Exactly solvable pieces for the spin-3/2 Heisenberg model on a six-coordinated tetragonal net, J = (1, 1/3, 1)

Spins 3/2 sit on an infinite six-coordinated tetragonal net. Its 3D cell has eight sites (A1 to A8), and A2(0,1,1) is A2 shifted by (0,1,1) cells. Each cell's 24 bonds form three symmetry classes:
class 1, J₁ = 1: A1–A2, A1–A2(0,1,1), A3–A4, A3–A4(1,1,0), A5–A6, A5–A6(1,1,0), A7–A8, A7–A8(0,−1,−1) (making chains)
class 2, J₂ = 1/3: A1–A5, A1–A5(0,0,1), A2–A3, A2–A3(−1,−1,−1), A4–A8, A4–A8(1,0,0), A6–A7, A6–A7(0,1,0) (making chains)
class 3, J₃ = 1: A1–A3, A1–A6, A2–A4(0,0,−1), A2–A5(0,−1,0), A3–A8(1,0,0), A4–A7, A5–A7(1,1,0), A6–A8(0,0,−1) (making chains)
H = Σ J Sᵢ·Sⱼ counts each bond once, with ħ = 1. Bound the ground-state energy per site, e.

Decimal bounds are rounded outwards (lower ones down, upper ones up). Gaps and percentages come from the printed numbers.

Let cₖ be the mean of ⟨S·S⟩ over class k. The classes have 1, 1 and 1 bonds per site, so e = c₁ + (1/3)c₂ + c₃. An operator inequality on a small piece, averaged over its symmetry copies, constrains c₁, c₂ and c₃ in any state. Minimizing e under such constraints gives a lower bound. A piece's sites are numbered as listed, and a sum of spins shares its letter with its quantum number.

Single bonds allow −15/4 ≤ c₁, c₂, c₃ ≤ 9/4, so e ≥ −35/4, with the optimum c = (−15/4, −15/4, −15/4).

Stars.
(a) On the four-arm star {A1, A2, A3, A6, A2(0,1,1)}, K = S₂+S₃+S₄+S₅ and T = S₁+K give S₁·K = (1/2)T(T+1) − (1/2)K(K+1) − 15/8, with minimum −21/2 at (K, T) = (6, 9/2) (next −9 at (5, 7/2), then −15/2 at (4, 5/2)). Its bonds 1–2, 1–5 (class 1) and 1–3, 1–4 (class 3) give 2c₁ + 2c₃ ≥ −21/2, which the last optimum's −15 violates.
(b) On the six-arm star {A1, A2, A3, A5, A6, A5(0,0,1), A2(0,1,1)}, K = S₂+…+S₇ and T = S₁+K give S₁·K = (1/2)T(T+1) − (1/2)K(K+1) − 15/8, with minimum −15 at (K, T) = (9, 15/2) (next −27/2 at (8, 13/2), then −12 at (7, 11/2)). Its bonds 1–2, 1–7 (class 1), 1–4, 1–6 (class 2) and 1–3, 1–5 (class 3) give 2c₁ + 2c₂ + 2c₃ ≥ −15, which the last optimum's −45/2 violates.
By (a) and (b), e = (1/3)(2c₁ + 2c₃) + (1/6)(2c₁ + 2c₂ + 2c₃) ≥ −7/2 − 5/2 = −6, now at c = (−9/4, −9/4, −3).

Simplices.
(c) On the triangle {A1, A2, A3}, T = S₁+S₂+S₃ gives S₁·S₂ + S₁·S₃ + S₂·S₃ = (1/2)T(T+1) − 45/8, with minimum −21/4 at T = 1/2 (next −15/4 at 3/2, then −5/4 at 5/2). Its bonds 1–2 (class 1), 2–3 (class 2) and 1–3 (class 3) give c₁ + c₂ + c₃ ≥ −21/4, which the last optimum's −15/2 violates.
By (a) and (c), e = (1/3)(2c₁ + 2c₃) + (1/3)(c₁ + c₂ + c₃) ≥ −7/2 − 7/4 = −21/4, now at c = (−9/4, 0, −3).

Pieces with weighted inner bonds.
(d) On the 5-site piece {A1, A6, A2(0,1,1), A2, A3}, K = S₄+S₅, L = S₂+S₃+K and T = S₁+L give 2S₁·L + S₄·S₅ = T(T+1) − L(L+1) + (1/2)K(K+1) − 15/2, with minimum −75/4 at (K, L, T) = (2, 5, 7/2) and (3, 6, 9/2) (next −71/4 at (1, 4, 5/2)). Its bonds 1–3, 1–4 (class 1), 4–5 (class 2) and 1–2, 1–5 (class 3), counted with their weights, give 4c₁ + c₂ + 4c₃ ≥ −75/4, which the last optimum's −21 violates.
(e) On the bow tie {A1, A2, A3, A5, A6}, K = S₂+S₃, L = S₄+S₅, M = K+L and T = S₁+M give 4S₁·M + 3S₄·S₅ + 2S₂·S₃ = 2T(T+1) − 2M(M+1) + (3/2)L(L+1) + K(K+1) − 105/4, with minimum −135/4 at (K, L, M, T) = (2, 1, 3, 3/2), (2, 2, 4, 5/2), (3, 1, 4, 5/2) and (3, 2, 5, 7/2) (next −127/4 at (1, 1, 2, 1/2) and (1, 2, 3, 3/2)). Its bonds 1–2, 4–5 (class 1), 1–4, 2–3 (class 2) and 1–3, 1–5 (class 3), counted with their weights, give 7c₁ + 6c₂ + 8c₃ ≥ −135/4, which the last optimum's −159/4 violates.
(f) The bow tie {A1, A2, A3, A5(0,0,1), A2(0,1,1)} has the levels of (e). Its bonds 1–2, 1–5 (class 1), 1–4, 2–3 (class 2) and 1–3, 4–5 (class 3), counted with their weights, give 8c₁ + 6c₂ + 7c₃ ≥ −135/4, which the last optimum's −39 violates.
By (d), (e) and (f), e = (7/33)(4c₁ + c₂ + 4c₃) + (1/99)(7c₁ + 6c₂ + 8c₃) + (1/99)(8c₁ + 6c₂ + 7c₃) ≥ −175/44 − 15/44 − 15/44 = −205/44, now at c = (−105/44, 15/44, −105/44).

Trial states give upper bounds.
Put A2, A3, A6 and A7 down and A1, A4, A5 and A8 up in every cell. Then 8 of 8, 0 of 8 and 8 of 8 bonds are antiparallel, so c = (−9/4, 9/4, −9/4) and e ≤ −15/4 = −3.75.
On each antiparallel bond, with i up and j down, now apply exp(−2iθ SˣᵢSʸⱼ), and write s = sin θ, u = cos θ. These gates commute, and a partner of spin S shortens a site's mean spin by u^(2S). Summing 2S over a site's partners gives m = 12. With g = uᵐ⁻¹, a gated bond's ⟨S·S⟩ is multiplied by gᵢgⱼ + s(gᵢ + gⱼ), and any other's by u^(2S) for each partner that its ends don't share:
  c₁ = −(9/4)u²² − (9/2)su¹¹
  c₂ = (9/4)u¹⁸
  c₃ = −(9/4)u²² − (9/2)su¹¹
At s = 0.1, c ≈ (−2.4403, 2.0554, −2.4403) and e ≤ −4.1954.

Each row keeps the pieces above it, except in the last column. Gaps run from the exact fractions above to the −4.1954 of the gated state, relative to its magnitude.
pieces added | inequalities kept for these pieces (the strongest for each left side) | e ≥ | gap | e ≥ from these and single bonds
single bonds | 6 | −8.7500 | 109% | −8.7500
stars | 16 | −6.0000 | 43% | −6.0000
simplices | 1 | −5.2500 | 25% | −6.7500
pieces with weighted inner bonds | 183 | −4.6591 | 11% | −4.6591
The last column also rests on:
  for simplices, e = (2/3)c₁ + (2/3)c₃ + (1/3)(c₁ + c₂ + c₃) ≥ −5/2 − 5/2 − 7/4 = −27/4
Of the inequalities kept in all rows together, 194 aren't printed above, as no bound in the table needs them.

So −4.6591 ≤ e ≤ −4.1954. The gated state leaves slack 1.2830 in (d), 9.4779 in (e) and 9.4779 in (f). Multiplied by 7/33, 1/99 and 1/99, that is 59%, 21% and 21% of the gap of 0.4637 (101% in all, owing to rounding). With e ≤ −4.1954, the inequalities above force c₁ ≤ −0.387; c₂ ≥ −0.653; c₃ ≤ −0.387.